The Neumann gap of a polyomino of 15 squares

· A · · B C D
E F · G H · I
J K L M · · ·
N · O · · · ·

With ∂ψ/∂n = 0 on the boundary of these 15 unit squares, the continuum −∇² has λ₁ = 0. Bound λ₂. Where is its eigenfunction steepest?

Bounds are rounded outwards (lower ones down, upper ones up). Widths come from the printed bounds.

Let m be the mean of ψ on a square. Over adjacent pairs, Σ(m − m′)² ≤ ∫|∇ψ|², and the variance within the squares is at most ∫|∇ψ|²/π². Adding the variances between and within them gives 1/λ₂ ≤ 1/a + 1/π², where a is the gap of the squares' graph Laplacian.

Dropping EJ leaves a tree. Join every pair of squares by its path. By Cauchy–Schwarz, 15/a is at most the largest total length of the paths through one link.

link | smaller side | sizes | each side's summed distances to it | total length
LM | BCDGHIM | 7, 8 | 21, 15 | 7×8 + 8×21 + 7×15 = 329
GM | BCDGHI | 6, 9 | 15, 23 | 6×9 + 9×15 + 6×23 = 327
GH | BCDHI | 5, 10 | 10, 32 | 5×10 + 10×10 + 5×32 = 310
KL | AEFJKN | 6, 9 | 8, 29 | 6×9 + 9×8 + 6×29 = 300
BH | BCDI | 4, 11 | 6, 42 | 4×11 + 11×6 + 4×42 = 278
BC | CDI | 3, 12 | 3, 53 | 3×12 + 12×3 + 3×53 = 231
FK | AEF | 3, 12 | 2, 41 | 3×12 + 12×2 + 3×41 = 183
CD | DI | 2, 13 | 1, 65 | 2×13 + 13×1 + 2×65 = 169
JK | JN | 2, 13 | 1, 43 | 2×13 + 13×1 + 2×43 = 125
DI | I | 1, 14 | 0, 78 | 14 + 78 = 92
JN | N | 1, 14 | 0, 56 | 14 + 56 = 70
AF | A | 1, 14 | 0, 54 | 14 + 54 = 68
EF | E | 1, 14 | 0, 54 | 14 + 54 = 68
LO | O | 1, 14 | 0, 42 | 14 + 42 = 56

So a ≥ 15/329 and λ₂ ≥ 0.0453. The full Laplacian has the diagonal (1, 2, 2, 2, 2, 3, 2, 2, 1, 3, 3, 3, 2, 1, 1). With 0.0605 taken off it, the pivots are 0.940, 1.94, 1.42, 1.24, 1.94, 1.36, 1.94, 0.616, −0.0079, 2.23, 1.35, 2.20, 8.13, 0.106, 0.0026. Only I's is negative, so a > 0.0605 and λ₂ ≥ 0.0601. From above, try a bilinear ψ with these corner values:

  · −15 −15   ·  14  16  20  22
−14 −14 −14   6  10  14  21  22
−14 −13 −10   1   6  10  23  23
−15 −14  −7  −3   1   ·   ·   ·
−15 −15  −5  −6   ·   ·   ·   ·

Summed from A to O, ∫|∇ψ|² = (6 + 112 + 192 + 16 + 4 + 60 + 244 + 192 + 16 + 12 + 172 + 388 + 244 + 4 + 40)/6 = 851/3, ∫ψ² = (7572 + 6616 + 11436 + 16264 + 6808 + 5880 + 1312 + 3696 + 17830 + 7062 + 4438 + 994 + 178 + 7834 + 1006)/36 = 49463/18 and ∫ψ = 1. Without its mean, ψ gives λ₂ ≤ 0.104. On triangles of diameter h, Crouzeix–Raviart elements with Liu's correction, and conforming linear ones, give these lower and upper bounds:

h | edges | lower | upper | width/upper | time
1 | 105 | 0.073 | 0.106 | 31% | 8 ms
1/2 | 390 | 0.0804 | 0.0932 | 14% | 20 ms
1/4 | 1500 | 0.0837 | 0.0889 | 5.8% | 40 ms
1/8 | 5880 | 0.0852 | 0.0873 | 2.4% | 0.2 s (also bounding λ₃ to λ₆)

As the last mesh also gives λ₃ ≥ 0.369, the level is simple. An accurate trial state spends these percentages of its kinetic energy in each square, uncertified:

 · <1  ·  ·  9  9  2
<1  3  · 16 13  ·  1
 1  9 20 15  ·  ·  ·
<1  ·  2  ·  ·  ·  ·

G, L and M take 51% of it, on 20% of the area.